Closed-walk bounds for the Γ-matrix Kitaev model on a modulated diamond lattice, K = (3, 1, 2, 2)

Spins 3/2, each with five anticommuting Hermitian matrices Γ that square to 1, sit on an infinite diamond lattice with a periodic pattern of couplings. Its 3D cell has eight sites (A1, A2, B1 to B4, C1, C2), and C2(0,1,0) is C2 shifted by (0,1,0) cells. Each cell's 16 bonds form four symmetry classes:
class 1, K₁ = 3: A1–B1, A1–B4, A2–B2, A2–B3 (making three-site paths)
class 2, K₂ = 1: B1–C1, B2–C2(0,1,0), B3–C2(0,0,−1), B4–C1(0,−1,−1) (making three-site paths)
class 3, K₃ = 2: A1–C2, A1–C2(1,0,0), A2–C1(0,0,−1), A2–C1(−1,0,−1) (making chains)
class 4, K₄ = 2: B1–B2, B1–B2(1,0,0), B3–B4, B3–B4(−1,0,0) (making chains)
A site uses a different Γ for each of its bonds in H = Σ K ΓᵢΓⱼ. Bound the ground-state energy per site, e, without assuming a flux sector.

Bounds are rounded outwards (lower ones down, upper ones up). Gaps come from the printed bounds.

Kitaev's mapping turns H into free Majorana fermions with conserved bond signs uᵢⱼ = −uⱼᵢ = ±1. For the best signs, e = −⟨|ε|⟩/2, averaged over the eigenvalues ε of Mᵢⱼ = iKuᵢⱼ. Row sums show |ε| ≤ 10. The moments μₙ = ⟨εⁿ⟩ count closed walks, and odd loops cancel against their reverses. Let w₁, w₂, w₃, w₄, w₅ be the mean product of iu around these loops, from −1 (π flux) to 1:
w₁: A1–B1–B2–A2–B3–B4, two hexagons a cell
w₂: A2–B2–B1–B2(1,0,0)–A2(1,0,0)–C1(0,0,−1), four hexagons a cell
w₃: A1–B1–C1–A2(0,0,1)–B3(0,0,1)–C2, four hexagons a cell
w₄: A1–C2–B2(0,−1,0)–B1(0,−1,0)–B2(1,−1,0)–C2(1,0,0), four hexagons a cell
w₅: B1–B2–C2(0,1,0)–B3(0,1,1)–B4(0,1,1)–C1, two hexagons a cell
With ΣK² = 26 at A1, 18 at B1 and 10 at C1,
  μ₂ = 18
  μ₄ = 598
  μ₆ = 22788 + 972w₁ + 864w₂ + 216w₃ + 96w₄ + 12w₅
  μ₈ = 928294 + 103680w₁ + 94464w₂ + 23040w₃ + 10496w₄ + 1280w₅ + 19200v
where −1 ≤ v ≤ 1 averages the 24 further loops a cell that 8 steps can trace.

Cauchy–Schwarz gives e ≥ −√μ₂/2 ≥ −2.1214. An even polynomial that touches t = |ε| from above at 3 and 7 uses more:
  53361 + 9223t² − 137t⁴ + t⁶ − 42000t = (t − 3)²(t − 7)²(121 + 20t + t²) ≥ 0.
Averaging gives 42000⟨|ε|⟩ ≤ 160237 + 972w₁ + 864w₂ + 216w₃ + 96w₄ + 12w₅, which is at most 162397, at w₁ = 1, w₂ = 1, w₃ = 1, w₄ = 1 and w₅ = 1. So e ≥ −162397/84000 > −1.9333.

For a trial sector, take u = 1 along each bond as listed, but −1 on A2–B3, B1–C1, A1–C2(1,0,0), A2–C1(0,0,−1), B1–B2(1,0,0) and B3–B4(−1,0,0), repeated in every cell. Then w₁ = 1, w₂ = 1, w₃ = 1, w₄ = 1 and w₅ = 1, and this sector has μ₄ = 598 and μ₆ = 24948. Hölder's inequality gives e ≤ −√(μ₂³/μ₄)/2 ≤ −1.5614, and polynomials under |ε| of degree 8, 12 and 32 give −1.7316, −1.7737 and −1.8329. An uncertified band sum is −1.8445.

Any even polynomial above |ε| on [0, 10] bounds e from below once every loop is given its worst flux. A linear program picks one of each degree, and Sturm's theorem checks it. The last two columns describe the uncertified optimum, and like the gap they use the loop relations.
degree | loop types | e ≥ | with loop relations | relative gap to −1.8329 | touches at t | w₁, w₂, w₃, w₄
2 | 0 | −2.1214 | −2.1214 | 16% | 4.2 | –
4 | 0 | −2.0352 | −2.0352 | 11% | 3.8, 10.0 | –
6 | 5 | −1.9299 | −1.9299 | 5.3% | 2.7, 6.7 | 1, 1, 1, 1
8 | 11 | −1.9220 | −1.9150 | 4.5% | 2.5, 6.3, 10.0 | 1, 1, 1, 1
10 | 43 | −1.9052 | −1.8783 | 2.5% | 1.8, 4.9, 7.4 | 1, 1, 1, 1
12 | 164 | −1.9048 | −1.8729 | 2.2% | 1.7, 4.8, 7.3, 10.0 | 1, 1, 1, 1
The 3862 loop relations at degree 12 are among the linear inequalities that follow when two loops' signs fix that of a third.

The best lower bound is the table's entry for degree 12 with loop relations, from a separate polynomial that isn't printed. So −1.8729 ≤ e ≤ −1.8329. The 0.04 between the bounds is too wide for this energy argument to fix the sign of w₁, w₂ or w₃. Only w₁, w₂ and w₃ were tested in this way.